Choosing moments to bound the energy of a five-site cluster with five bonds in the extended Hubbard model

The five sites have one orbital each, and the five bonds are 1–2–3, 4–5, 2–4 and 2–5. The Hamiltonian is H = −t Σ hᵢⱼ + U Σ nᵢ↑nᵢ↓ + V Σ (nᵢ − 1)(nⱼ − 1), where hᵢⱼ = Σσ (c†ᵢσ cⱼσ + h.c.) hops along a bond. Here t = 1, U = 4 and V = 2 on the bonds, so energies are in units of t.

E₀ is the lowest energy of this finite lattice model with five electrons. Which of nine families of constraints raise a lower bound on it most cheaply?

Bounds are rounded outwards (lower ones down, upper ones up). Unless stated otherwise, gaps and percentages come from the printed numbers.

The one-electron levels are −2.343, −0.471, 0, 1 and 1.814, so five free electrons leave an open shell, with one in the orbital at 0, at a total of −5.63. With the interaction, the best determinant found gives E₀ ≤ −3.1503182, and a numerical eigenvector of spin 1/2 over 100 determinants gives E₀ ≤ −3.5237537. Their difference, 0.3734355, serves as the correlation energy.

A ground state chosen with total Sᶻ = ½ makes the matrix ⟨A†B⟩ positive semidefinite for A, B in any list of operators, and has ⟨A†(Σnᵢ − 5)⟩ = ⟨A†(Sᶻ − ½)⟩ = 0, so the least ⟨H⟩ under these conditions is a lower bound. The first list has 1, cᵢσ, nᵢ, nᵢ↑nᵢ↓, cᵢ↑cᵢ↓, the spins Sᵢ and their adjoints. Averaging over the four permutations of the sites that preserve H leaves 68 unknown moments, and the bound is −5.4036701. No state has the optimal moments found. They make site 2 empty, single and double with probabilities p₀ = 0.000, p₁ = 1.000 and p₂ = 0.000, for which Cauchy–Schwarz limits √(⟨h₁₂⟩² + ⟨h₂₃⟩² + ⟨h₂₄⟩² + ⟨h₂₅⟩²) to √(8p₁)(√p₀ + √p₂) = 0.00, yet they have √(1.297² + 1.297² + 0.565² + 0.565²) = 2.00.

At site 2 the equations of motion are
  [c₂↑, H] = −c₁↑ − c₃↑ − c₄↑ − c₅↑ + 4n₂↓c₂↑ + φc₂↑,
  [n₂↓c₂↑, H] = 4n₂↓c₂↑ + φn₂↓c₂↑ − (n₂↓c₁↑ − S⁻₂c₁↓ + c†₁↓c₂↑c₂↓) − (n₂↓c₃↑ − S⁻₂c₃↓ + c†₃↓c₂↑c₂↓) − (n₂↓c₄↑ − S⁻₂c₄↓ + c†₄↓c₂↑c₂↓) − (n₂↓c₅↑ − S⁻₂c₅↓ + c†₅↓c₂↑c₂↓),
where φ = 2(n₁ − 1) + 2(n₃ − 1) + 2(n₄ − 1) + 2(n₅ − 1) is the potential of the other sites.
They suggest some of these nine candidates, each taken together with adjoints, spin-rotated images and i ↔ j:
- Hubbard operators: nᵢ↓cᵢ↑ on the 5 sites
- bond hops: c†ᵢσ cⱼσ′ on the 5 bonds
- spin-dressed electrons: Sᶻᵢcⱼ↑ + S⁻ᵢcⱼ↓ on the 5 bonds
- pair-dressed holes: c†ⱼ↓cᵢ↑cᵢ↓ on the 5 bonds
- assisted hops: Σσ (nᵢ,−σ − ½)c†ᵢσ cⱼσ on the 5 bonds
- distant spin dressings: Sᶻᵢcₖ↑ + S⁻ᵢcₖ↓ on the 5 pairs i, k two bonds apart
- distant charge dressings: nᵢcₖ↑ on the 5 pairs i, k two bonds apart
- three-site operators: the spin-½ parts of c†cc, one factor per site, on the 6 connected triples
- stationarity conditions: ⟨[H, A†B]⟩ = 0, true of any eigenstate, for A and B of the form cᵢ↑ or nᵢ↓cᵢ↑

Each round tries every candidate left. The table gives the share of the remaining gap that it closes, and in brackets the moments that it adds. Of those that close at least 2% and a third of the round's largest share, the best per added moment is kept. A row ends when its family is kept. We stop after six rounds. Figures for sets whose bounds aren't printed use unrounded values.

candidate | round 1 | round 2 | round 3 | round 4 | round 5 | round 6
Hubbard operators | 74% (26)
bond hops | 93% (79) | 80% (69)
spin-dressed electrons | 0% (69) | 62% (70) | 70% (47)
pair-dressed holes | 42% (52) | 13% (62) | 21% (44) | 60% (60)
assisted hops | 65% (83) | 22% (65) | 59% (84) | 44% (71) | 33% (56)
distant spin dressings | 0% (52) | 35% (55) | 46% (45) | 50% (79) | 51% (96) | 67% (92)
distant charge dressings | 22% (49) | 37% (49) | 21% (39) | 12% (78) | 27% (102) | 25% (95)
three-site operators | 0% (230) | 9% (280) | 47% (222) | 72% (279) | 76% (243) | 85% (221)
stationarity conditions | 0% (28) | 0% (28) | 1% (22) | 1% (22) | 1% (20) | 5% (16)

round | added | moments | largest block | seconds for the kept set | E₀ ≥ | gap/correlation energy
1 | Hubbard operators | 94 | 8 | 0.06 | −4.0200259 | 133%
2 | bond hops | 163 | 18 | 0.1 | −3.6254812 | 27%
3 | spin-dressed electrons | 210 | 18 | 0.1 | −3.5547263 | 8.3%
4 | pair-dressed holes | 270 | 18 | 0.2 | −3.5362827 | 3.4%
5 | assisted hops | 326 | 28 | 0.3 | −3.5321128 | 2.2%
6 | distant spin dressings | 418 | 28 | 0.4 | −3.5265532 | 0.75%

The spin-dressed electrons work together with the Hubbard operators: they raise the bound by under 0.001 in round 1, but by 0.305 in round 2. Once the Hubbard operators are in, the gain from bond hops falls from 1.755 to 0.3945447. Leaving one family out of the final set multiplies its gap by 6.9 (Hubbard operators), 23 (bond hops), 6.6 (spin-dressed electrons), 3.0 (pair-dressed holes), 2.2 (assisted hops) and 3.0 (distant spin dressings).

Here are some uncertified moments of the optima found, beside the symmetry-averaged trial state's. Some spin correlations are left out.

moment | round 1 | round 2 | round 6 | trial state
⟨n₁⟩ | 1.023 | 1.046 | 1.051 | 1.052
⟨n₂⟩ | 0.958 | 0.996 | 1.017 | 1.017
⟨n₄⟩ | 0.998 | 0.956 | 0.940 | 0.939
⟨n₁↑n₁↓⟩ | 0.076 | 0.108 | 0.117 | 0.118
⟨n₂↑n₂↓⟩ | 0.216 | 0.188 | 0.198 | 0.198
⟨n₄↑n₄↓⟩ | 0.107 | 0.120 | 0.126 | 0.126
⟨h₁₂⟩ | 1.073 | 1.160 | 1.164 | 1.165
⟨h₂₄⟩ | 0.768 | 0.573 | 0.496 | 0.491
⟨h₄₅⟩ | 1.289 | 1.538 | 1.690 | 1.700
⟨S₁·S₂⟩ | – | – | −0.280 | −0.281
⟨S₂·S₄⟩ | – | – | −0.016 | −0.014
⟨S₄·S₅⟩ | – | – | −0.467 | −0.469

The mean occupations per one-electron orbital, each rounded on its own, are:

level | round 1 | round 2 | round 6 | trial state
−2.343 | 1.988 | 1.955 | 1.945 | 1.943
−0.471 | 1.663 | 1.743 | 1.798 | 1.803
0.000 | 0.931 | 1.000 | 0.999 | 1.000
1.000 | 0.353 | 0.186 | 0.095 | 0.090
1.814 | 0.065 | 0.115 | 0.164 | 0.164

With the multipliers checked in interval arithmetic, the families kept give −3.5265532 ≤ E₀ ≤ −3.5237537. For other values of V, here is the bracket with the first list and Hubbard operators, and the share of it that one more family closes.

V | 0 | 0.5 | 1 | 4
E₀ ≤ | −2.522 | −2.730 | −2.964 | −5.100
E₀ ≥ | −2.988 | −3.205 | −3.447 | −5.917
bond hops | 55% | 63% | 70% | 77%
spin-dressed electrons | 85% | 80% | 75% | 42%
pair-dressed holes | 19% | 20% | 20% | 14%
assisted hops | 26% | 26% | 26% | 41%
distant spin dressings | 21% | 25% | 28% | 5%
distant charge dressings | 2% | 12% | 21% | 41%
three-site operators | 15% | 15% | 14% | 9%
stationarity conditions | 0.2% | 0% | 0% | 0%